Classical Heisenberg spins on the breathing square lattice, with J₁, J₂, J₄ and J₅

The infinite breathing square lattice has sites (0,0), (3,0), (0,3), (3,3), repeated with periods (7,0) and (0,7), with metric R² = x² + y². Each site has a classical unit vector S in three dimensions, and H = Σ J Sᵢ·Sⱼ, counting each pair once, with couplings labelled by symmetry class.

class | R² | example | pairs per site
1 | 9 | (0,0) to (3,0) | 1
2 | 16 | (−4,0) to (0,0) | 1
4 | 25 | (−4,0) to (0,3) | 1
5 | 32 | (−4,−4) to (0,0) | 1/2

Bound the ground-state energy per site, E₀, for (J₁, J₂, J₄, J₅) = (10, 2, −4, 1), (8, −5, 2, 2), (−8, −3, 1, 3) and (−8, −3, −3, 2).

Upper bounds given as decimals are rounded up. Gaps come from the printed bounds.

The Luttinger–Tisza method relaxes |S| = 1 on every site to ⟨|S|²⟩ = 1 on average. The energy is then a quadratic form in Fourier modes, so E₀ ≥ min λ(k), where λ is the lowest eigenvalue of Λ = ½ Σ J e^(ik·r), summed over the separations r from one sublattice to another. Here k·r = ux + vy, and the sublattices are those of (0,0), (0,3), (3,0) and (3,3). The nonzero upper entries are
Λ₁₂ = Λ₃₄ = (1/2)J₁ e^(3iv) + (1/2)J₂ e^(−4iv)
Λ₁₃ = Λ₂₄ = (1/2)J₁ e^(3iu) + (1/2)J₂ e^(−4iu)
Λ₁₄ = (1/2)J₄(e^(i(3u−4v)) + e^(i(−4u+3v))) + (1/2)J₅ e^(i(−4u−4v))
Λ₂₃ = (1/2)J₄(e^(i(3u+4v)) + e^(i(−4u−3v))) + (1/2)J₅ e^(i(−4u+4v))

Symmetric points of the zone, with some exact eigenvalues, are:
k₁ = (0°, 0°): (−2J₄ − J₅)/2 (×2), (2J₄ + J₅ − 2J₁ − 2J₂)/2, (2J₁ + 2J₂ + 2J₄ + J₅)/2
k₂ = (25.7°, 0°): (−2J₁ − J₅)/2, (J₅ − 2J₂)/2, (2J₁ − J₅)/2, (2J₂ + J₅)/2
k₃ = (25.7°, 25.7°): (2J₁ − 2J₂ − 2J₄ + J₅)/2, (2J₂ + J₅ − 2J₁ − 2J₄)/2, (2J₄ − J₅)/2 (×2)

For (10, 2, −4, 1), in terms of each class's mean C = ⟨Sᵢ·Sⱼ⟩, the energy per site is E = 10C₁ + 2C₂ − 4C₄ + (1/2)C₅ ≥ −33/2. A squared sum of the spins a, b, c, … of a cluster is never negative, and averaging it over the cluster's symmetry images constrains these means. Brackets give the classes of its pairs.
On the right triangle a (0,−4), b (−4,0), c (0,0) [ac, bc in class 2; ab in 5], ⟨|a + b + 2c|²⟩ = 6 + 8C₂ + 2C₅, so L₁ = 3 + 4C₂ + C₅ ≥ 0. So E + 31/2 = (1/2)L₁ + 10(1 + C₁) + 4(1 − C₄) ≥ 0.
In floating point, λ = −31/2, −21/2, −9/2 at the symmetric points. The least found is −31/2, at k₁.
Collinear spins at azimuth k·r + φ on the site at r (one φ for each sublattice), with k = (0°, 0°), φ = (0°, 180°, 180°, 0°), all at polar angle 90° (as whenever none is given), have C = (−1, −1, 1, 1) and E = −31/2. So E₀ = −31/2. Relative to the size of the upper bound, the gaps were 6.5% (bonds) and 0 (squares). The lower bound used only ⟨|S|²⟩ = 1, so it holds for every mode. The uniform mode has eigenvalue 17/2, so at magnetization M, E ≥ −31/2 + 24M², and a field h ≥ 48, which adds −hM, saturates the spins.

For (8, −5, 2, 2), E = 8C₁ − 5C₂ + 2C₄ + C₅ ≥ −16.
On the sites of L₁, ⟨|a + b − 2c|²⟩ = 6 − 8C₂ + 2C₅, so L₂ = 3 − 4C₂ + C₅ ≥ 0. So E + 14 = L₂ + 8(1 + C₁) + (1 − C₂) + 2(1 + C₄) ≥ 0.
Here λ = −3, −9, −14 at the symmetric points. The least found is −14, at k₃.
Coplanar spins with k = (25.7°, 25.7°), φ = (0°, 102.9°, 102.9°, −154.3°) have C = (−0.999999, 0.999999, −0.999999, 0.999999) and E ≤ −13.9999. So −14 ≤ E₀ ≤ −13.9999. The gaps were 14% (bonds) and 0.00071% (squares, at the level of rounding).

For (−8, −3, 1, 3), E = −8C₁ − 3C₂ + C₄ + (3/2)C₅ ≥ −27/2.
On the rectangle a (−4,0), b (0,0), c (−4,3), d (0,3) [ac, bd in 1; ab, cd in 2; ad, bc in 4], ⟨|b + c − a − d|²⟩ = 4 − 4C₁ − 4C₂ + 4C₄, so L₃ = 1 − C₁ − C₂ + C₄ ≥ 0.
On the square a (−4,−4), b (0,−4), c (−4,0), d (0,0) [ab, ac, bd, cd in 2; ad, bc in 5], ⟨|a − b − c + d|²⟩ = 4 − 8C₂ + 4C₅, so L₄ = 1 − 2C₂ + C₅ ≥ 0. So E + 19/2 = L₃ + L₄ + 7(1 − C₁) + (1/2)(1 + C₅) ≥ 0.
Here λ = −17/2, −19/2, −9/2 at the symmetric points. The least found is −19/2, at k₂.
Nearly collinear spins with k = (0°, 25.7°), φ = (0°, −77.1°, 0°, −77.1°) have C = (1, 0.0000008, 0.0000008, −0.999998) and E ≤ −9.4999. So −19/2 ≤ E₀ ≤ −9.4999. The gaps were 42% (bonds) and 0.0011% (squares, at the level of rounding).

For (−8, −3, −3, 2), E = −8C₁ − 3C₂ − 3C₄ + C₅ ≥ −15. Better, E + 13 = L₄ + 8(1 − C₁) + (1 − C₂) + 3(1 − C₄) ≥ 0.
Here λ = −13, −9, −4 at the symmetric points. The least found is −13, at k₁.
Collinear spins with k = (0°, 0°), φ = (0°, 0°, 0°, 0°) have C = (1, 1, 1, 1) and E = −13. So E₀ = −13. The gaps were 15% (bonds) and 0 (squares).